Enclosing the natural occupation numbers of ICl₂⁻

ICl₂⁻ is linear, in the order Cl–I–Cl along z. It has Cl–I = 2.63 Å. Ĥ is the Coulomb Hamiltonian of 10 electrons (50 more are frozen) in 8 orbitals: 3πg⁴ 8σg² 4πu⁴ of Hartree–Fock (RHF) in def2-TZVP (whose core potential replaces a further 28 electrons, not counted in the labels), and the span of their 3 most occupied MP2 natural virtuals. Its rounded integrals define a finite-basis problem, not the continuum one. Energies are in mEh, with totals counted from E(RHF) = −1215.777 Eh. The Fock levels are 3πg −268, 8σg −225, 4πu −208, 7σu 253 and 4πg 648. Percentages are uncertified weights of vectors in excitations i → a of the RHF determinant (only the largest are listed).

ψ is the lowest of 178 ¹Ag states (in D₂h), and n₁ ≥ … ≥ n₈ are the eigenvalues of its spin-summed one-electron density matrix. Given sharp floors L under its energy and β under the next level, bound them from the energies E and occupations of trial states φ: configuration interaction truncated by excitation rank. Bounds are rounded outwards. Widths are taken from the printed bounds; other table entries, intermediate steps and diagnostics use unrounded values.

As an exception, sums of occupations come from their rounded bounds. The margin (±) from Weyl's inequality is rounded up.

The second ¹Ag level (93% 4πu² → 7σu²), rounded down, is β = 403. A verified Cholesky factorization of Ĥ − β plus a rank-one term proves that only ψ lies below it (this step needs the whole matrix, and is not timed below). A converged Temple bound gives L ≈ −20.5083. By Eckart, the angle between φ and ψ has sin²θ ≤ (E − L)/(β − L). Half of any orbital's occupation is a probability, sin²α, and no measurement separates two states by more than their angle, so α moves by at most θ. By min–max this holds for each n_k.

CISD lies 0.40929 above L, so θ ≤ arcsin √(0.40929/423.508) ≈ 0.03110. Its n₆ = 0.0304 has α = 0.1236, so ψ's lies between 2 sin²(0.1236 − θ) and 2 sin²(0.1236 + θ), in [0.017, 0.048]. Its n₅ = 1.9714 has α = 1.4509, so ψ's lies between 2 sin²(1.4509 − θ) and 2 sin²(1.4509 + θ), in [1.954, 1.985]. Weyl's inequality with the trace distance gives only n₆ = 0.0304 ± 0.0622, which does not even prove it positive. The last column divides by the uncertified true n₆ = 0.0319.
φ | dimension | ms to find φ | E − L | θ ≤ | true θ (uncertified) | n₅ of φ | of ψ | n₆ of φ | of ψ | width/n₆
RHF | 1 | <0.1 | 20.5 | 0.222 | 0.15 | 2 | [1.903, 2] | 0 | [0, 0.097] | 3.0
CISD | 26 | 0.2 | 0.409 | 0.0311 | 0.015 | 1.9714 | [1.954, 1.985] | 0.0304 | [0.017, 0.048] | 0.97
CISDT | 68 | 0.4 | 0.190 | 0.0212 | 0.0098 | 1.9706 | [1.959, 1.980] | 0.0312 | [0.021, 0.043] | 0.69
CISDTQ | 138 | 0.9 | 0.00364 | 0.00294 | 0.0011 | 1.9700 | [1.9685, 1.9715] | 0.0319 | [0.0304, 0.0334] | 0.094
CISDTQ5 | 166 | 1 | 0.000142 | 0.000580 | 0.00021 | 1.9700 | [1.96974, 1.97031] | 0.0319 | [0.03162, 0.03221] | 0.018

With CISDTQ5's θ ≤ 0.000580:
occupation | φ's natural orbital | in φ | α | in ψ
n₁, n₂ | 100% 3πg | 1.99787 | 1.53814 | [1.99779, 1.99795]
n₃, n₄ | 100% 4πu | 1.99489 | 1.52025 | [1.99477, 1.99501]
n₅ | 100% 8σg | 1.97002 | 1.44806 | [1.96974, 1.97031]
n₆ | 100% 7σu | 0.03191 | 0.12666 | [0.03162, 0.03221]
n₇, n₈ | 100% 4πg | 0.00627 | 0.05602 | [0.00614, 0.00640]

The weak occupations, from n₆ on, add up to [0.0439, 0.0451], while 10 less the others gives [0.0437, 0.0452]. Between 0.02 and 1.98, a common rule for choosing active orbitals, lie n₅ to n₆, and provably no others. Lowering L by 0.1 would widen n₆ to [0.024, 0.041], by 1 to [0.012, 0.061] and by 10 to [0, 0.152].